Bounds on the barrier to linearity of H₂AlOH

H₂AlOH has a symmetric H₂Al–O unit in the yz plane, with z pointing from Al to O, and H′ turned about z by τ from the +y side. The geometries, and the symmetries whose lowest states are wanted, are (each labelled in its own group):
∠AlOH′ | Al–H | Al–O | O–H′ | ∠HAlO | τ | state | configuration
126° | 1.58 Å | 1.71 Å | 0.96 Å | 118° | 0° | ¹A′ in Cs | 8a′² 9a′² 2a″² 10a′²
160° | 1.58 Å | 1.68 Å | 0.95 Å | 118° | 0° | ¹A′ in Cs | 8a′² 9a′² 2a″² 10a′²
180° | 1.58 Å | 1.67 Å | 0.95 Å | 119° | 0° | ¹A₁ in C₂v | 7a₁² 2b₂² 2b₁² 3b₂²

At each geometry Ĥ is the Coulomb Hamiltonian of 8 electrons (16 more are frozen) in 9 orbitals: the highest occupied orbitals of restricted Hartree–Fock in cc-pVDZ, and the virtual combinations that complete the STO-3G space by largest overlap. Its rounded integrals define a finite-basis problem, not the continuum one. Bound the energy differences, in mEh, from k Lanczos steps on each Hartree–Fock (HF) determinant. Bounds are rounded outwards. Widths are taken from the printed bounds; other table entries, intermediate steps and diagnostics use unrounded values.

As exceptions, Ritz differences, bounds on differences and percentages based on them come from bounds that are already rounded. The percentage after “at least” is rounded down.

Count each spectrum from its own HF energy (−318.564 Eh at 126°), so that the first Lanczos element is a₁ = 0. Later diagonal elements are a_k, and off-diagonal ones b_k. β is the second level rounded down, proved by an untimed Cholesky factorization of the whole matrix with its lowest state lifted. Percentages are the largest uncertified weights of excitations.
∠AlOH′ | HF energy | states | second level | β | largest part of b₁² | b₁ | a₂ | b₂
126° | 0 | 2744 | 84% 2a″ → 3a″ | 377 | 11% 9a′ 10a′ → 11a′ 13a′ | 193.13 | 1325.22 | 461.48
160° | 3.45401 | 2744 | 85% 2a″ → 3a″ | 396 | 10% 8a′ 10a′ → 11a′ 13a′ | 184.65 | 1312.96 | 446.05
180° | 4.7232 | 1408 | 90% 2b₁ → 3b₁ | 403 | 19% 7a₁ 3b₂ → 8a₁ 4b₂ | 183.27 | 1313.22 | 444.03

The lowest Ritz value U is an upper bound, and Temple's U − σ²/(β − U) a lower one. Lehmann's, the best from the same moments, is the lowest level after adding the diagonal element that makes β an eigenvalue. Take k = 2. At 126°, U = 1325.22/2 − √(1325.22²/4 + 193.13²) ≈ −27.57, with the residual σ = 461.48×27.57/√(193.13² + 27.57²) = 65.22, so Temple gives −27.57 − 65.22²/404.57 ≈ −38.1. Lehmann's extra element is 377 + 461.48²/(1325.22 − 377 + 193.13²/377) = 580.4, which gives −36.7. At 180°, U = 1313.22/2 − √(1313.22²/4 + 183.27²) ≈ −25.10, with the residual σ = 444.03×25.10/√(183.27² + 25.10²) = 60.25, so Temple gives −25.10 − 60.25²/428.10 ≈ −33.6. Lehmann's extra element is 403 + 444.03²/(1313.22 − 403 + 183.27²/403) = 601.4, which gives −32.5.

To enclose the difference between 180° and 126° (uncertified, 7.592), start from that of the HF energies, add a bound on the first one's correlation energy, and subtract the opposite bound on the second's. The correlation energies shown use Lehmann's bound:
k | ms | correlation, 126° | correlation, 180° | Ritz difference (no bound) | Temple | Lehmann | width/difference
1 | 8 | [−99.0, 0] | [−83.4, 0] | 4.7 | [−78.7, 103.8] | [−78.7, 103.8] | 24
2 | 14 | [−36.7, −27.5] | [−32.5, −25.0] | 7.2 | [−1.4, 17.9] | [−0.3, 16.5] | 2.2
3 | 21 | [−31.4, −29.5] | [−28.3, −26.7] | 7.52 | [5.4, 10.1] | [5.9, 9.5] | 0.47
4 | 28 | [−30.50, −29.91] | [−27.58, −27.09] | 7.54 | [6.72, 8.53] | [7.05, 8.14] | 0.14
6 | 41 | [−30.241, −30.151] | [−27.364, −27.293] | 7.58 | [7.378, 7.819] | [7.510, 7.672] | 0.021
8 | 54 | [−30.214, −30.199] | [−27.343, −27.333] | 7.59 | [7.564, 7.624] | [7.579, 7.605] | 0.0034
10 | 69 | [−30.209, −30.206] | [−27.340, −27.337] | 7.59 | [7.588, 7.599] | [7.589, 7.596] | 0.00092

Against the uncertified −30.208 and −27.339, the printed upper bounds at k = 4 are off by 0.298 and 0.249, which cancel to 0.049 in their difference. In the enclosure they add, along with Lehmann's 0.292 and 0.241, to 1.08 before its own rounding. The first row to prove that 180° lies above 126° is k = 3. Correlation within this space raises the difference by at least 60%.

∠AlOH′ | largest weights (uncertified) | correlation, k = 10 | above 126° | kJ/mol | CCSD(T), kJ/mol
126° | 97% RHF | [−30.209, −30.206] | 0 | 0 | 0
160° | 98% RHF | [−27.772, −27.770] | [5.888, 5.894] | [15.45, 15.48] | 14.7
180° | 98% RHF | [−27.340, −27.337] | [7.589, 7.596] | [19.92, 19.95] | 19

No other symmetry of the same spin in this space falls below these bounds. So in this model any path from 126° through the 180° geometry climbs at least 19.92 kJ/mol; other paths are not bounded. The last column, uncertified, correlates the valence electrons in all of cc-pVDZ. It puts 180° 4.7% below the middle of its interval.